Casimir bounds for a Heisenberg magnet in a field on a graph of six sites and seven bonds

Site i has spin sᵢ and spin vector Sᵢ (ħ = 1). Enclose the lowest eigenvalue E₀ of
  H = 2S₁·S₂ + 3S₂·S₃ + 2S₃·S₄ + 2S₃·S₅ + 2S₄·S₅ + 3S₄·S₆ + 3S₅·S₆ − 10Σᵢ Sᵢᶻ, with spin 5/2 on sites 1, 2, 3 and 6; 1/2 on sites 4 and 5

Bounds are rounded outwards (lower ones down, upper ones up). Percentages come from the rounded numbers as printed.

Giving each term its own lowest eigenvalue, E₀ ≥ −691/4. Larger blocks can do better, and the addition of angular momenta solves some of them.

If the spins of two groups of sites add up to p ≥ q, the scalar product of their spin vectors is at least −q(p + 1). Two groups of sites whose spins add up to p and q have, at total spin S, a scalar product of at least [S(S+1) − p(p+1) − q(q+1)]/2. When a block's field μ equals one of its allowed values of S, S(S+1)/2 − μS is least there. Allowing single bonds to take shares of the field, write H as the sum of the left sides in
  4(−S₁ᶻ) ≥ −10
  2[S₁·S₂ − 3(S₁ + S₂)ᶻ] ≥ 2[(12 − 2·(35/4))/2 − 9] = −47/2
  2[S₂·S₃ − (S₂ + S₃)ᶻ] ≥ 2[(2 − 2·(35/4))/2 − 1] = −35/2
  S₂·S₃ − 2(S₂ + S₃)ᶻ ≥ (6 − 2·(35/4))/2 − 4 = −39/4
  2S₃·S₄ ≥ −2·(1/2)·(7/2) = −7/2
  2[S₃·S₅ − 3(S₃ + S₅)ᶻ] ≥ 2[(12 − 35/4 − 3/4)/2 − 9] = −31/2
  2[S₄·S₅ − (S₄ + S₅)ᶻ] ≥ 2[(2 − 2·(3/4))/2 − 1] = −3/2
  (1/3)S₄·S₆ ≥ −(1/3)·(1/2)·(7/2) = −7/12
  (8/3)[S₄·S₆ − 3(S₄ + S₆)ᶻ] ≥ (8/3)[(12 − 3/4 − 35/4)/2 − 9] = −62/3
  (7/3)S₅·S₆ ≥ −(7/3)·(1/2)·(7/2) = −49/12
  (2/3)[S₅·S₆ − 3(S₅ + S₆)ᶻ] ≥ (2/3)[(12 − 3/4 − 35/4)/2 − 9] = −31/6
The shared terms add up: −4 − 2·3 = −10 for S₁ᶻ; −2·3 − 2 − 1·2 = −10 for S₂ᶻ; 2 + 1 = 3 for S₂·S₃; −2 − 1·2 − 2·3 = −10 for S₃ᶻ; −2·3 − 2 − (2/3)·3 = −10 for S₅ᶻ; −2 − (8/3)·3 = −10 for S₄ᶻ; 1/3 + 8/3 = 3 for S₄·S₆; −(8/3)·3 − (2/3)·3 = −10 for S₆ᶻ; 7/3 + 2/3 = 3 for S₅·S₆. So E₀ ≥ −447/4 = −111.75.

Allowing stars (a site with some of its neighbours), write H as the sum of the left sides in
  (3/2)(−S₁ᶻ) ≥ −15/4
  (1/4)[S₄·S₆ − 3(S₄ + S₆)ᶻ] ≥ (1/4)[(12 − 3/4 − 35/4)/2 − 9] = −31/16
  (1/4)[S₅·S₆ − 3(S₅ + S₆)ᶻ] ≥ −31/16
  (1/2)[S₂·(S₁ + S₃) − (7/2)(S₁ + S₂ + S₃)ᶻ] ≥ (1/2)[(63/4 − 35/4 − 30)/2 − 49/4] = −95/8
  (3/2)[S₂·(S₁ + S₃) − (9/2)(S₁ + S₂ + S₃)ᶻ] ≥ (3/2)[(99/4 − 35/4 − 30)/2 − 81/4] = −327/8
  (1/2)[S₃·(S₂ + S₄) − (3/2)(S₂ + S₃ + S₄)ᶻ] ≥ (1/2)[(15/4 − 35/4 − 12)/2 − 9/4] = −43/8
  (1/2)[S₃·(S₂ + S₅) − (3/2)(S₂ + S₃ + S₅)ᶻ] ≥ −43/8
  (1/2)S₃·(S₄ + S₅) ≥ −(1/2)·1·(7/2) = −7/4
  S₄·(S₃ + S₅) ≥ −(1/2)·4 = −2
  S₅·(S₃ + S₄) ≥ −2
  (9/8)[S₆·(S₄ + S₅) − (5/2)(S₄ + S₅ + S₆)ᶻ] ≥ (9/8)[(35/4 − 35/4 − 2)/2 − 25/4] = −261/32
  (13/8)[S₆·(S₄ + S₅) − (7/2)(S₄ + S₅ + S₆)ᶻ] ≥ (13/8)[(63/4 − 35/4 − 2)/2 − 49/4] = −507/32
Here −3/2 − (1/2)·(7/2) − (3/2)·(9/2) = −10 for S₁ᶻ; 1/4 + 9/8 + 13/8 = 3 for S₄·S₆, S₅·S₆; −(1/4)·3 − (1/2)·(3/2) − (9/8)·(5/2) − (13/8)·(7/2) = −10 for S₄ᶻ, S₅ᶻ; −(1/4)·3 − (1/4)·3 − (9/8)·(5/2) − (13/8)·(7/2) = −10 for S₆ᶻ; 1/2 + 3/2 = 2 for S₁·S₂; 1/2 + 3/2 + 1/2 + 1/2 = 3 for S₂·S₃; −(1/2)·(7/2) − (3/2)·(9/2) − (1/2)·(3/2) − (1/2)·(3/2) = −10 for S₂ᶻ, S₃ᶻ; 1/2 + 1/2 + 1 = 2 for S₃·S₄, S₃·S₅; 1 + 1 = 2 for S₄·S₅. So E₀ ≥ −807/8 = −100.875.

Over all pairs of a group with total spin S, Σ Sᵢ·Sⱼ = [S(S+1) − Σ sᵢ(sᵢ+1)]/2. Allowing fully connected groups, write H as the sum of the left sides in
  (3/2)(−S₁ᶻ) ≥ −15/4
  (1/4)[S₄·S₆ − 3(S₄ + S₆)ᶻ] ≥ −31/16
  (1/4)[S₅·S₆ − 3(S₅ + S₆)ᶻ] ≥ −31/16
  (1/2)[S₂·(S₁ + S₃) − (7/2)(S₁ + S₂ + S₃)ᶻ] ≥ −95/8
  (3/2)[S₂·(S₁ + S₃) − (9/2)(S₁ + S₂ + S₃)ᶻ] ≥ −327/8
  (1/2)[S₃·(S₂ + S₄) − (3/2)(S₂ + S₃ + S₄)ᶻ] ≥ −43/8
  (1/2)[S₃·(S₂ + S₅) − (3/2)(S₂ + S₃ + S₅)ᶻ] ≥ −43/8
  (3/2)S₃·(S₄ + S₅) ≥ −(3/2)·1·(7/2) = −21/4
  (3/4)[S₆·(S₄ + S₅) − (5/2)(S₄ + S₅ + S₆)ᶻ] ≥ (3/4)[(35/4 − 35/4 − 2)/2 − 25/4] = −87/16
  (3/8)[S₄·S₅ + S₄·S₆ + S₅·S₆ − (5/2)(S₄ + S₅ + S₆)ᶻ] ≥ (3/8)[(35/4 − 2·(3/4) − 35/4)/2 − 25/4] = −21/8
  (13/8)[S₄·S₅ + S₄·S₆ + S₅·S₆ − (7/2)(S₄ + S₅ + S₆)ᶻ] ≥ (13/8)[(63/4 − 2·(3/4) − 35/4)/2 − 49/4] = −247/16
Here −3/2 − (1/2)·(7/2) − (3/2)·(9/2) = −10 for S₁ᶻ; 1/4 + 3/4 + 3/8 + 13/8 = 3 for S₄·S₆, S₅·S₆; −(1/4)·3 − (1/2)·(3/2) − (3/4)·(5/2) − (3/8)·(5/2) − (13/8)·(7/2) = −10 for S₄ᶻ, S₅ᶻ; −(1/4)·3 − (1/4)·3 − (3/4)·(5/2) − (3/8)·(5/2) − (13/8)·(7/2) = −10 for S₆ᶻ; 1/2 + 3/2 = 2 for S₁·S₂, S₃·S₄, S₃·S₅; 1/2 + 3/2 + 1/2 + 1/2 = 3 for S₂·S₃; −(1/2)·(7/2) − (3/2)·(9/2) − (1/2)·(3/2) − (1/2)·(3/2) = −10 for S₂ᶻ, S₃ᶻ; 3/8 + 13/8 = 2 for S₄·S₅. So E₀ ≥ −799/8 = −99.875. Allowing bipartite blocks (two groups with every bond between them) gains nothing.

For an upper bound, take the state with
  S₁ + S₃ (spin 5) and S₂ coupled to spin 7/2 up, with scalar product −23/2 and ⟨S₁ᶻ⟩ = ⟨S₃ᶻ⟩ = 37/18, ⟨S₂ᶻ⟩ = −11/18
  S₄ + S₅ (spin 1) and S₆ coupled to spin 3/2 up, with scalar product −7/2 and ⟨S₄ᶻ⟩ = ⟨S₅ᶻ⟩ = −3/10, ⟨S₆ᶻ⟩ = 21/10
In a group of sites at its largest spin p, Sᵢ acts as sᵢ/p times the group's spin, and an inner bond gives sᵢsⱼ. The moments follow from a rule: if spins p and q are coupled to total spin S with Sᶻ = S, the first has the mean z component [S(S+1) + p(p+1) − q(q+1)]/(2S + 2). A bond between separate factors of the state gives ⟨Sᵢᶻ⟩⟨Sⱼᶻ⟩. This gives ⟨H⟩ = 2·(−23/4) + 3·(−23/4) + 2·(37/18)·(−3/10) + 2·(37/18)·(−3/10) + 2·(1/4) + 3·(−7/4) + 3·(−7/4) − 10·5 = −5473/60 ≤ −91.2166.

Hence −99.875 ≤ E₀ ≤ −91.2166, a gap of 9.5% of the trial energy's depth below the spectrum's mean (at 0). Numerically (uncertified) E₀ ≈ −93.9435, so the lower bound has 69% of the slack.